Kambe's coupling scheme for a Heisenberg magnet on the complete graph of five sites

Site i has spin sᵢ and spin vector Sᵢ (ħ = 1). Find the lowest eigenvalue E₀, and the fields h at which the magnetization jumps when −hΣᵢ Sᵢᶻ is added, for
  (a) H = 4S₁·S₂ + 2S₁·S₃ + S₁·S₄ + 2S₁·S₅ + 2S₂·S₃ + S₂·S₄ + 2S₂·S₅ + S₃·S₄ + 2S₃·S₅ + 2S₄·S₅, with all spins 1/2
  (b) H = 3S₁·S₂ + 4S₁·S₃ + 6S₁·S₄ + S₁·S₅ + 4S₂·S₃ + 6S₂·S₄ + S₂·S₅ + 6S₃·S₄ + S₃·S₅ + S₄·S₅, with all spins 1
  (c) H = 3S₁·S₂ − S₁·S₃ − S₁·S₄ + S₁·S₅ − S₂·S₃ − S₂·S₄ + S₂·S₅ − S₃·S₄ + S₃·S₅ + S₄·S₅, with all spins 1/2
  (d) H = −S₁·S₂ + 6S₁·S₃ + 2S₁·S₄ + 3S₁·S₅ + 6S₂·S₃ + 2S₂·S₄ + 3S₂·S₅ + 2S₃·S₄ + 3S₃·S₅ + 3S₄·S₅, with all spins 1

(a) Let A = S₁ + S₂, B = A + S₃, C = B + S₄, S = C + S₅. Then
  H = 4S₁·S₂ + 2A·S₃ + B·S₄ + 2C·S₅ = A² + (1/2)B² − (1/2)C² + S² − 39/8.
These squares commute, a group of spin p has the square p(p + 1), and only the triangle rule ties their spins. For each spin of each group, keep the least sum of the terms within it, with the spins of its two parts that reach it:
  For A, spin 0 gives 0; 1 gives 2
  For B, spin 1/2 from (0, 1/2) gives 3/8; 3/2 from (1, 1/2) gives 2 + 15/8 = 31/8
  For C, spin 0 from (1/2, 1/2) gives 3/8; 1 from (1/2, 1/2) gives 3/8 − 1 = −5/8; 2 from (3/2, 1/2) gives 31/8 − 3 = 7/8
  For S, spin 1/2 from (1, 1/2) gives −5/8 + 3/4 = 1/8; 3/2 from (1, 1/2) gives −5/8 + 15/4 = 25/8; 5/2 from (2, 1/2) gives 7/8 + 35/4 = 77/8

So E₀ = 1/8 − 39/8 = −19/4, at total spin 1/2. Minimizing each square separately would give −27/4, 42% too low. The slopes of the lower convex hull of the last line are the fields: the magnetization jumps to 3/2 at h = 3 and to 5/2 at h = 13/2.

(b) With the same groups,
  H = 3S₁·S₂ + 4A·S₃ + 6B·S₄ + C·S₅ = −(1/2)A² − B² + (5/2)C² + (1/2)S² − 17.
The least partial sums are
  For A, spin 0 gives 0; 1 gives −1; 2 gives −3
  For B, spin 0 from (1, 1) gives −1; 1 from (2, 1) gives −3 − 2 = −5; 2 from (2, 1) gives −3 − 6 = −9; 3 from (2, 1) gives −3 − 12 = −15
  For C, spin 0 from (1, 1) gives −5; 1 from (2, 1) gives −9 + 5 = −4; 2 from (3, 1) gives −15 + 15 = 0; 3 from (3, 1) gives −15 + 30 = 15; 4 from (3, 1) gives −15 + 50 = 35
  For S, spin 0 from (1, 1) gives −4; 1 from (0, 1) gives −5 + 1 = −4; 2 from (1, 1) gives −4 + 3 = −1; 3 from (2, 1) gives 6; 4 from (3, 1) gives 15 + 10 = 25; 5 from (4, 1) gives 35 + 15 = 50

So E₀ = −4 − 17 = −21, at total spin 0 or 1. Minimizing each square separately would give −32, 52% too low. The magnetization jumps to 2 at h = 3, to 3 at h = 7, to 4 at h = 19 and to 5 at h = 25.

(c) With the same groups,
  H = 3S₁·S₂ − A·S₃ − B·S₄ + C·S₅ = 2A² − C² + (1/2)S² − 15/8.
The least partial sums are
  For A, spin 0 gives 0; 1 gives 4
  For B, spin 1/2 from (0, 1/2) gives 0; 3/2 from (1, 1/2) gives 4
  For C, spin 0 from (1/2, 1/2) gives 0; 1 from (1/2, 1/2) gives −2; 2 from (3/2, 1/2) gives 4 − 6 = −2
  For S, spin 1/2 from (1, 1/2) gives −2 + 3/8 = −13/8; 3/2 from (1, 1/2) gives −2 + 15/8 = −1/8; 5/2 from (2, 1/2) gives −2 + 35/8 = 19/8

So E₀ = −13/8 − 15/8 = −7/2, at total spin 1/2. Minimizing each square separately would give −15/2, 114% too low. The magnetization jumps to 3/2 at h = 3/2 and to 5/2 at h = 5/2.

(d) With the same groups,
  H = −S₁·S₂ + 6A·S₃ + 2B·S₄ + 3C·S₅ = −(7/2)A² + 2B² − (1/2)C² + (3/2)S² − 9.
The least partial sums are
  For A, spin 0 gives 0; 1 gives −7; 2 gives −21
  For B, spin 0 from (1, 1) gives −7; 1 from (2, 1) gives −21 + 4 = −17; 2 from (2, 1) gives −21 + 12 = −9; 3 from (2, 1) gives −21 + 24 = 3
  For C, spin 0 from (1, 1) gives −17; 1 from (1, 1) gives −17 − 1 = −18; 2 from (1, 1) gives −17 − 3 = −20; 3 from (2, 1) gives −9 − 6 = −15; 4 from (3, 1) gives 3 − 10 = −7
  For S, spin 0 from (1, 1) gives −18; 1 from (2, 1) gives −20 + 3 = −17; 2 from (2, 1) gives −20 + 9 = −11; 3 from (2, 1) gives −20 + 18 = −2; 4 from (3, 1) gives −15 + 30 = 15; 5 from (4, 1) gives −7 + 45 = 38

So E₀ = −18 − 9 = −27, at total spin 0. Minimizing each square separately would give −40, 48% too low. The magnetization jumps to 1 at h = 1, to 2 at h = 6, to 3 at h = 9, to 4 at h = 17 and to 5 at h = 23.